The low levels of Li₄He₂H¹⁶⁺ as a piece of the simple cubic lattice

Nuclei 1–7, of charges 3, 3, 2, 1, 2, 3, 3, are fixed at (0,1,0), (1,0,0), (1,1,0), (1,1,1), (1,1,2), (1,2,2) and (2,1,2). An electron in ℝ³, at distances r₁, …, r₇ from them, has H = −½Δ − 3/r₁ − 3/r₂ − 2/r₃ − 1/r₄ − 2/r₅ − 3/r₆ − 3/r₇ in atomic units. Which levels lie below −9.46125, and in what order?

Bounds are rounded outwards (lower ones down, upper ones up). Gaps come from the printed bounds.

The point group C₂h makes the sites within {1,2,6,7} and {3,5} equivalent. Its 4 symmetry sectors are named here by a function that belongs to each, about the centroid, (s) being the invariant one. The second level of (s) is called 2(s). One s orbital on each of the 7 sites spans 3×(s), 2×(z), (x−y) and (x²−y²), and the 21 p orbitals span 5×(s), 7×(z), 5×(x−y) and 4×(x²−y²).

The table gives the distances Rᵢⱼ and, from their unrounded values, the potential of the other charges Zⱼ and ⟨H⟩ (rounded up) in each nucleus's own 1s orbital.
site | to 1 | to 2 | to 3 | to 4 | to 5 | to 6 | to 7 | Σ Zⱼ/Rᵢⱼ | 1s energy
1 | 0 | 1.41 | 1 | 1.41 | 2.24 | 2.45 | 2.83 | 8.01 | −12.4
3 | 1 | 1 | 0 | 1 | 2 | 2.24 | 2.24 | 10.7 | −12.2
4 | 1.41 | 1.41 | 1 | 0 | 1 | 1.41 | 1.41 | 12.5 | −10.6

By Birman–Schwinger, the levels below −(4.35)²/2 are as many as the eigenvalues above 4.35 of Σ ZᵢPᵢₙ/n, where Zᵢ is site i's charge and Pᵢₙ projects on its shell n of Sturmians (hydrogen orbitals with exponent 4.35) in the inner product of −½Δ + 9.46125. Past shell N, replacing 1/n by 0 can only lower that count, and by 1/(N+1) only raise it. The larger count is finite once 17/(N+1) < 4.35, from N = 3 on. Interval arithmetic gives these numbers of levels in each sector, and of states in all:
N | (s) | (z) | (x−y) | (x²−y²) | states | time
2 | ≥0 | ≥0 | ≥0 | ≥0 | ≥0 | 9 ms
3 | 0–22 | 0–22 | 0–16 | 0–15 | 0–75 | 40 ms
4 | 1–7 | 1–6 | 0–3 | 0–3 | 2–19 | 60 ms
6 | 2–3 | 1–3 | 1 | 1 | 5–8 | 0.2 s
8 | 2–3 | 2 | 1 | 1 | 6–7 | 0.5 s
11 | 3 | 2 | 1 | 1 | 7 | 3.4 s
So exactly 7 states, not counting spin, lie below −9.46125.

Moving the exponent from 4.35 until a count changes encloses each level E.
level | N=4 (0.3 s) | N=8 (1.2 s) | N=11 (6.6 s) | functions | last gap/(−E)
1(s) | [−17.4, −10.7] | [−14.08, −13.47] | [−13.92, −13.71] | 938 | 2%
2(s) | [−14.4, −7.9] | [−11.70, −10.78] | [−11.45, −11.13] | 938 | 3%
3(s) | [−11.8, −6.0] | [−10.17, −9.43] | [−10.04, −9.84] | 938 | 2%
1(z) | [−17.4, −9.8] | [−13.89, −13.07] | [−13.69, −13.42] | 932 | 2%
2(z) | [−14.3, −7.4] | [−11.15, −10.16] | [−10.88, −10.55] | 932 | 3%
1(x−y) | [−17.2, −8.3] | [−12.9, −11.2] | [−12.42, −11.89] | 836 | 4%
1(x²−y²) | [−17.2, −7.8] | [−12.8, −10.9] | [−12.36, −11.79] | 836 | 5%
Of 17 pairs of levels in different sectors, these columns order 0, 10 and 16. N = 11 proves 1(s) < 1(z) < (1(x−y), 1(x²−y²), overlapping) < 2(s) < 2(z) < 3(s).

The counts are also what Lehmann's method needs. If (H−λ)(H+9.46125) is negative on the span of m independent trial functions of a sector, the top m of its counted levels lie above λ. With Ritz's upper bounds, even-tempered s, p, d and f Gaussians of that symmetry give
1(x−y) in [−12.21228, −12.21213] (224 functions, 37 s);
1(x²−y²) in [−12.13345, −12.13328] (215 functions, 36 s).
Taking the better of each pair of bounds, 1(s) < 1(z) < 1(x−y) < 1(x²−y²) < 2(s) < 2(z) < 3(s).

The first excitation, to 1(z), costs between 0.0200 and 0.500.

With all lengths times 2, N = 11 gives 1(s) in [−9.47, −7.68], 1(z) in [−9.47, −7.66], 1(x−y) in [−9.45, −7.34], 1(x²−y²) in [−9.45, −7.35], 2(s) in [−7.60, −6.87], 2(z) in [−7.57, −6.77] and 3(s) in [−6.47, −6.27]. These enclosures don't show that any pair changes order.